Gap of a valence-bond solid of spins 5/2, 3/2 and 3

An infinite chain repeats the sites A, B, C, of spins 5/2, 3/2, 3. H = Σhᵢ has 2P(4) on AB, P(7/2) + 3P(9/2) on BC and P(5/2) + 3P(7/2) + 2P(9/2) + 2P(11/2) on CA, where P(J) projects two neighbours on total spin J. Bound the bulk gap Δ.

All bounds are rounded outwards (lower ones down, upper ones up). The percentage width comes from the printed bounds, as does the percentage after “at least”, which is rounded down.

The ground state Ω has n = 1, 2, 4 spin-½ singlets on AB, BC, CA, which caps J at 3, 5/2, 3/2, and is unique by the AKLT argument. With x = Sᵢ·Sᵢ₊₁:
AB: J = 1, 2, 3, 4 has x = −21/4, −13/4, −1/4, 15/4, so h = (4x + 21)(4x + 13)(4x + 1)/8064
BC: J = 3/2, 5/2, 7/2, 9/2 has x = −6, −7/2, 0, 9/2, so h = −(x + 6)(2x + 7)(x − 18)/756
CA: J = 1/2, 3/2, 5/2, 7/2, 9/2, 11/2 has x = −10, −17/2, −6, −5/2, 2, 15/2, so h = (x + 10)(2x + 17)(2x − 9)(2x² + 17x − 186)/90720

Upper bounds. The single mode ΣuᵢSᵢᶻΩ is orthogonal to Ω. Sᵢᶻ raises a bond's total spin J by at most 1, so the bond costs K|uᵢ − uᵢ₊₁|², with K the product of the top J's probability, the mean squared matrix element and the first penalty. Correlations are ⟨SᵢᶻSⱼᶻ⟩ = (Sᵢ+1)(Sⱼ+1)/3 times −n/(n+2) for each bond between.
bond | J: probability | squared element | K | −n/(n+2)
AB | 1: 3/10, 2: 7/18, 3: 14/45 | 3 → 4: 45/112 | 1/4 | −1/3
BC | 3/2: 3/5, 5/2: 2/5 | 5/2 → 7/2: 5/7 | 2/7 | −1/2
CA | 1/2: 5/9, 3/2: 4/9 | 3/2 → 5/2: 9/5 | 4/5 | −2/3
For uᵢ = (−1)ⁱ a cell has energy 187/35 and squared norm 355/12, so Δ ≤ 0.181. Multiplying uᵢ by 1, 4, 4 on A, B, C changes these to 1247/28 and 12325/48, so Δ ≤ 0.174. Optimizing a plane wave that alters Ω's matrix-product tensors on 1, 2, 3 sites (21, 93, 610 parameters, 2 s) gives Δ ≤ 0.174, 0.146, 0.144 at a phase per cell of π. On 2 sites, waves with Sᶻ = 0, 1, 2 give 0.146, 0.146, 0.423.

On three sites the penalized spins of the two bonds overlap by 6j symbols. The lowest sectors of h₁ + h₂ with several states in which both bonds can be penalized:
sites | total spin | bond spins | overlaps | least nonzero level
ABC | 2 | 4 × 7/2,9/2 | [[5√3/42,√6/84]] | 588E³ − 3528E² + 6415E − 3375 = 0, E = 0.9210
ABC | 3 | 4 × 7/2,9/2 | [[√66/21,√15/42]] | 294E³ − 1764E² + 3131E − 1485 = 0, E = 0.7551
ABC | 4 | 4 × 7/2,9/2 | [[5√6/21,5√3/42]] | 294E³ − 1764E² + 2959E − 1089 = 0, E = 0.5098
ABC | 5 | 4 × 7/2,9/2 | [[5√39/42,5√42/84]] | 588E³ − 3528E² + 5293E − 1053 = 0, E = 0.2340
BCA | 1 | 7/2 × 5/2 | [[√7/7]] | 7E² − 14E + 6 = 0, E = (7 − √7)/7
BCA | 2 | 7/2,9/2 × 5/2,7/2 | [[19√15/105,4√3/21], [√30/21,√6/42]] | 1470E⁴ − 11760E³ + 30793E² − 27738E + 4374 = 0, E = 0.1980
BCA | 3 | 7/2,9/2 × 5/2,7/2,9/2 | [[√6/6,2/3,√110/42], [√165/21,√110/42,1/21]] | 0.9363
BCA | 4 | 7/2,9/2 × 5/2,7/2,9/2,11/2 | [[−5√22/42,2√33/21,13√462/462,4√77/231], [5√11/21,√66/14,√231/77,1/√1386]] | 1764E⁴ − 21168E³ + 89740E² − 162080E + 106319 = 0, E = 1.999
CAB | 1 | 5/2 × 4 | [[√7/14]] | 14E² − 42E + 27 = 0, E = (21 − 3√7)/14
CAB | 2 | 5/2,7/2 × 4 | [[3√5/14], [1/7]] | 98E³ − 588E² + 1021E − 441 = 0, E = 0.6470
CAB | 3 | 5/2,7/2,9/2 × 4 | [[3√11/14], [√66/21], [√15/42]] | 294E⁴ − 2352E³ + 6191E² − 5915E + 1188 = 0, E = 0.2692
CAB | 4 | 5/2,7/2,9/2,11/2 × 4 | [[5√33/42], [√22/7], [5√77/154], [1/√462]] | (E − 2)(294E³ − 2352E² + 5597E − 4089) = 0, E = 1.487
Over all sectors, listed or not, the nonzero levels are at least 0.234 on ABC; 0.198 on BCA; 0.2691 on CAB. As H² ≥ Σ(hᵢ + hᵢ₊₁)² − Σhᵢ², and h² is at most its largest weight times h, H² ≥ γH holds with γ, set by BC, equal to 0.234 + 0.198 − 3, which is not positive.

Lower bounds. Let εₘ be the least nonzero level of m consecutive terms with open ends. Terms more than 1 apart commute, so their products are ≥ 0, and ‖h‖ ≤ 3. Squaring the block and adding its translates, as Knabe did, then gives Δ ≥ (mεₘ − 3)/(m − 1), which no length below makes positive. More flexibly, a semidefinite program makes Σᵢⱼhᵢhⱼ/(m − |i − j|) − γΣhᵢ/m + Y⊗1 − 1⊗Y ≥ 0 on the block, where Y acts on the excited states of m − 1 terms, within each total spin. Over all translates Y cancels and only distant products are missing, so H² ≥ γH and Δ ≥ γ.
m | largest matrix | εₘ ≥ | its total spin and sites | unknowns in Y | γ | seconds
2 | 4 | 0.1980 | 2, BCA | 7 | fails (≈ −0.89) | 0.06
3 | 21 | 0.1901 | 5/2, ABCA | 113 | fails (≈ −0.0015) | 0.2
4 | 104 | 0.1705 | 4, ABCAB | 2411 | 0.132 | 6
5 | 390 | 0.1702 | 2, BCABCA | – | not run | 2

What mattered at m = 4. Each version of that inequality is limited by a worst block state (uncertified), whose products at distance 0, 1, … add up to about the best γ, in units of its energy. With Y = 0 it has 10, 38, 40, 12% of its energy on successive terms, whereas Y forces equal shares, on average over where the block starts.
version | % of its energy in the leading parts of h | products by distance | γ
Y = 0 | CA(5/2): 38, BC(7/2): 36, AB(4): 22, CA(7/2): 2, the rest: 2 | 1.289, −1.605, 0.199, 0.001 | none
no products beyond distance 1 | BC(7/2): 34, CA(5/2): 34, AB(4): 26, CA(7/2): 3, the rest: 3 | 1.377, −1.584 | none
full | CA(5/2): 41, BC(7/2): 39, AB(4): 17, CA(7/2): 2, the rest: 1 | 1.221, −1.255, 0.163, 0.004 | 0.132

So 0.132 ≤ Δ ≤ 0.144, a width of 8.3% of the upper bound. The bound from the best explicit u above is too high by at least 20%.